Band bottom of a hexagonal array of quantum dots with space group P3₂

A particle in the infinite continuum has H = −∇²/(4π²) + V. The cell is spanned by two unit vectors 120° apart and a perpendicular one of length 1.6. With centres in fractional coordinates, V = −0.3 in balls of radius 0.33 centred at (0.1, 3/4, 17/30), (1/4, 0.35, 7/30) and (0.65, 0.9, 0.9); and V = 0 elsewhere. Bound its least energy E₀.

Bounds are rounded outwards (lower ones down, upper ones up), and each term in a sum's upper bound is rounded up. Percentage widths come from the printed numbers.

The balls fill f = 3×(4π/3)×0.33³/(1.6×√3/2) ≈ 0.325913 of the cell. So ⟨V⟩ ≈ −0.097774, its variance is σ² ≈ 0.019772, and −0.3 ≤ E₀ ≤ −0.09777. Wave vectors are listed in the reciprocal basis, so exp(2πi G·r) is periodic for integers G = (h, j, l), and |G|² = (4/3)[h² + hj + j² + (75/256)l²]. The ground state is periodic, and every wave but the constant has kinetic energy t = |G|² ≥ 0.390625. Temple's bound is ⟨V⟩ − σ²/(0.390625 − 0.3 − ⟨V⟩) ≥ −0.203. Capping all those t at 0.390625 lowers H to 0.390625 + V minus 0.390625 times the projector on the constant. So E is a lower bound if 0.390625 + V − E is positive, with harmonic mean at least 0.390625. At E = −0.15531 that mean is 1/(0.325913/0.245935 + 0.674087/0.545935) ≈ 0.390634.

The Fourier coefficients are V(G) = V f F S, where F = 3(sin x − x cos x)/x³ at x = 2π|G| × radius, and S is the mean of exp(−2πi G·r) over the centres. Let w sum |V(G)|² over a set of equivalent G, so that by Parseval the w total σ². Among the first shells, it vanishes for (0, 0, 1) and (0, 0, 2). Off the constant, H ≥ t − 0.3, so by the Schur complement any E below 0.090625 with Σ w/(t − 0.3 − E) ≤ ⟨V⟩ − E is a lower bound. Try E = −0.10777, with F and w calculated from unrounded values:

G | count | t | x | F | S | w | w/(t − 0.19223) ≤
(1, 0, 0) | 6 | 4/3 | 2.39 | 0.532 | 0.074 − 0.260i | 0.001184 | 0.001038
(1, 0, 1) | 6 | 331/192 | 2.72 | 0.430 | −0.815 + 0.357i | 0.0084076 | 0.005489
(0, 1, 1) | 6 | 331/192 | 2.72 | 0.430 | −0.321 + 0.179i | 0.0014366 | 0.000938
(1, 0, 2) | 6 | 139/48 | 3.53 | 0.197 | −0.351 − 0.108i | 0.000302 | 0.000112
(0, 1, 2) | 6 | 139/48 | 3.53 | 0.197 | 0.280 + 0.845i | 0.001770 | 0.000655
(0, 0, 3) | 2 | 225/64 | 3.89 | 0.111 | −0.309 + 0.951i | 0.000236 | 0.000072

The remaining 0.006436, or 33% of σ², has t ≥ 4 and adds at most 0.001691. The total, 0.009995, is under ⟨V⟩ − E ≥ 0.009996, so E₀ ≥ −0.10777, which beats −0.15531.

In real space, cut out a ball of radius 0.362 around each dot, with a free (Neumann) wall, which can only lower the energy. These don't overlap, and H ≥ 0 between them. At E = −0.22863 the radial solution sin(qr)/r has q ≈ 1.6786, no node, and u′/u ≈ −0.316 at r = 0.33. The outer solution, with decay rate 3.004 and no slope at the wall, has the lower value −0.317 there. Joined, they make a positive u with Hu ≥ Eu, so E₀ ≥ −0.22863, which is no better than −0.10777.

Now keep all waves below t = Λ, and write [g] for a function's matrix in them. Schur's bound subtracts ([V²] − [V]²)/(Λ − 0.3 − E) from [V]. Capping the kinetic energy at Λ replaces [V] by [1/(Λ + V − E)]⁻¹ − Λ + E, since a positive g is at least [1/g]⁻¹. Either way, E is a lower bound if t plus that matrix has no eigenvalue below E.

waves | Λ | Ritz (upper) | Schur | capped | width/(⟨V⟩ − E₀) | time
1 | 0.391 | −0.097 | −0.173 | −0.156 | 727% | 4 ms
23 | 2.90 | −0.1045 | −0.1081 | −0.1079 | 42% | 7 ms
43 | 4.39 | −0.1055 | −0.1071 | −0.1071 | 20% | 11 ms
135 | 8.85 | −0.10567 | −0.10630 | −0.10629 | 7.6% | 74 ms
391 | 52/3 | −0.10583 | −0.10606 | −0.10606 | 2.8% | 0.7 s
989 | 31.1 | −0.105892 | −0.105979 | −0.105978 | 1.1% | 12 s

So −0.105978 ≤ E₀ ≤ −0.105892. The table's percentages take ⟨V⟩ − E₀ as 0.008118. From 135 waves on, the width falls about as Λ^−1.6. The Ritz state has kinetic energy 0.0084, and 38% of its weight in the balls, which fill 33%.

Second-order perturbation theory has Σw/t ≈ 0.000888 + 0.004877 + 0.000833 + 0.000104 + 0.000611 + 0.000067, plus at most 0.001609. Its energy, in [−0.10677, −0.10515], isn't placed on either side of E₀ by these bounds.

At other strengths:

V scaled by | ⟨V⟩ | capped, one wave | E₀ from 391 waves
−1 | 0.09777 | 0.06062 | [0.09020, 0.09041]
0.25 | −0.02444 | −0.02781 | [−0.024946, −0.024931]
1 | −0.09777 | −0.15531 | [−0.10606, −0.10583]
4 | −0.39110 | −0.96731 | [−0.5346, −0.5310]